How strongly is ⁶⁴Zn–⁴⁰Ar bound?

Let ρ = r/(4.2 Å) > 0 be the scaled separation in ⁶⁴Zn–⁴⁰Ar, and u = 1/ρ. At rotational quantum number J, in cm⁻¹,

H = −B d²/dρ² + BJ(J + 1)u² + V, B = 0.03886, V = −89.5u⁶ − 208.6u⁸ + 226.8u¹⁰.

B belongs to the reduced mass 24.59 daltons. V was fitted to counterpoise-corrected CCSD(T) energies in a diffuse triple-zeta basis from 3.7 to 9.2 Å (rms error 3% of the depth), so its coefficients are not the true long-range constants. The rounded numbers define H, whose continuum starts at 0.

Bound the lowest energy E at J = 0, and find the highest J at which H has a negative eigenvalue. All claims are about this model, not about experiment.

Bounds, including the tabulated min U and any figure marked "at least" or "at most", are rounded outwards (lower ones down, upper ones up). The percentages below come from the printed numbers.

V is lowest at u = 0.9889 (r = 4.247 Å), so E ≥ −71.637. The harmonic quantum there is 19.61. For any W(u), H = B(−d/dρ + W)(d/dρ + W) + U at J = 0, with U = V − 0.03886(W² + u² dW/du), so E ≥ min U. The wall 226.8u¹⁰ keeps U bounded below only if W has degree at most 5, with a top coefficient of at most 76.4 in size. With a constant and one power, the bounds and their slack (the distance to the best upper bound below, −62.206776) are:

W | min U | slack/zero-point energy (9.43)
42 − 43u | −70.1 | 84%
41 − 43u² | −68.5 | 67%
41 − 44u³ | −66.9 | 50%
40.9 − 45u⁴ | −65.3 | 33%
40.4 − 46u⁵ | −63.7 | 16%

The best of these has U ≈ −63.426 + 144.435u⁵ − 80.562u⁶ − 208.600u⁸ + 144.572u¹⁰, with minima −63.43 at u = 0 and −63.65 at u = 0.99. Each row below adds the power for which the search found the highest bound (the time is for its last solution alone):

added | W | min U | slack | time
u³ | 35.7866 + 31.5042u³ − 73.5682u⁵ | −62.2112 | 0.047% | 400 ms
u² | 38.1206 − 12.1239u² + 43.8733u³ − 76.14815u⁵ | −62.2094 | 0.028% | 400 ms
u⁴ | 40.00262 − 24.4111u² + 61.46976u³ − 7.72065u⁴ − 75.61922u⁵ | −62.2083 | 0.016% | 200 ms
u | −39.07883 + 424.19516u − 922.07374u² + 999.63094u³ − 492.39813u⁴ + 23.4456u⁵ | −62.206853 | 0.00082% | 200 ms

From above, ρ^253 exp(−245.7ρ) has ⟨uⁿ⟩ = 491.4ⁿ(506 − n)!/506!. Its kinetic energy is 4.645 and ⟨V⟩ = −77.349 − 174.479 + 185.079, so E ≤ −62.10. With the same exponential, Ritz's method gives −62.2047 with ρ^252 to ρ^255, −62.206772 with ρ^250 to ρ^259 and −62.206776 with ρ^243 to ρ^272. The dissociation energy of ⁶⁴Zn–⁴⁰Ar thus lies in [62.206776, 62.206853] cm⁻¹, at least 86.8% of the well's depth. The harmonic level, min V plus half the quantum or −61.832, is too high by at least 0.37.

Rotation unbinds the pair once 0.03886J(J + 1) + U/u² ≥ 0 everywhere. With W = 0, V/u² ≥ −75.786, which rules out J ≥ 44. With W = 41.6u − 53.6u⁵,

U/u² ≈ −68.8661 + 94.2114u⁴ − 208.6000u⁶ + 115.1568u⁸ ≥ −69.0762,

and 0.03886·42·43 = 70.18116 rules out J ≥ 42. At J = 41, 60 powers of ρ give an energy of at most −1.18. So the last bound rotational level of ⁶⁴Zn–⁴⁰Ar has J = 41.

Gaps and ratios use the printed bounds unless stated. Intermediate decimals and uncertified values are each rounded from full precision, but the harmonic level uses the printed min V and quantum. The final lower bound is that of the W with 6 adjustable terms.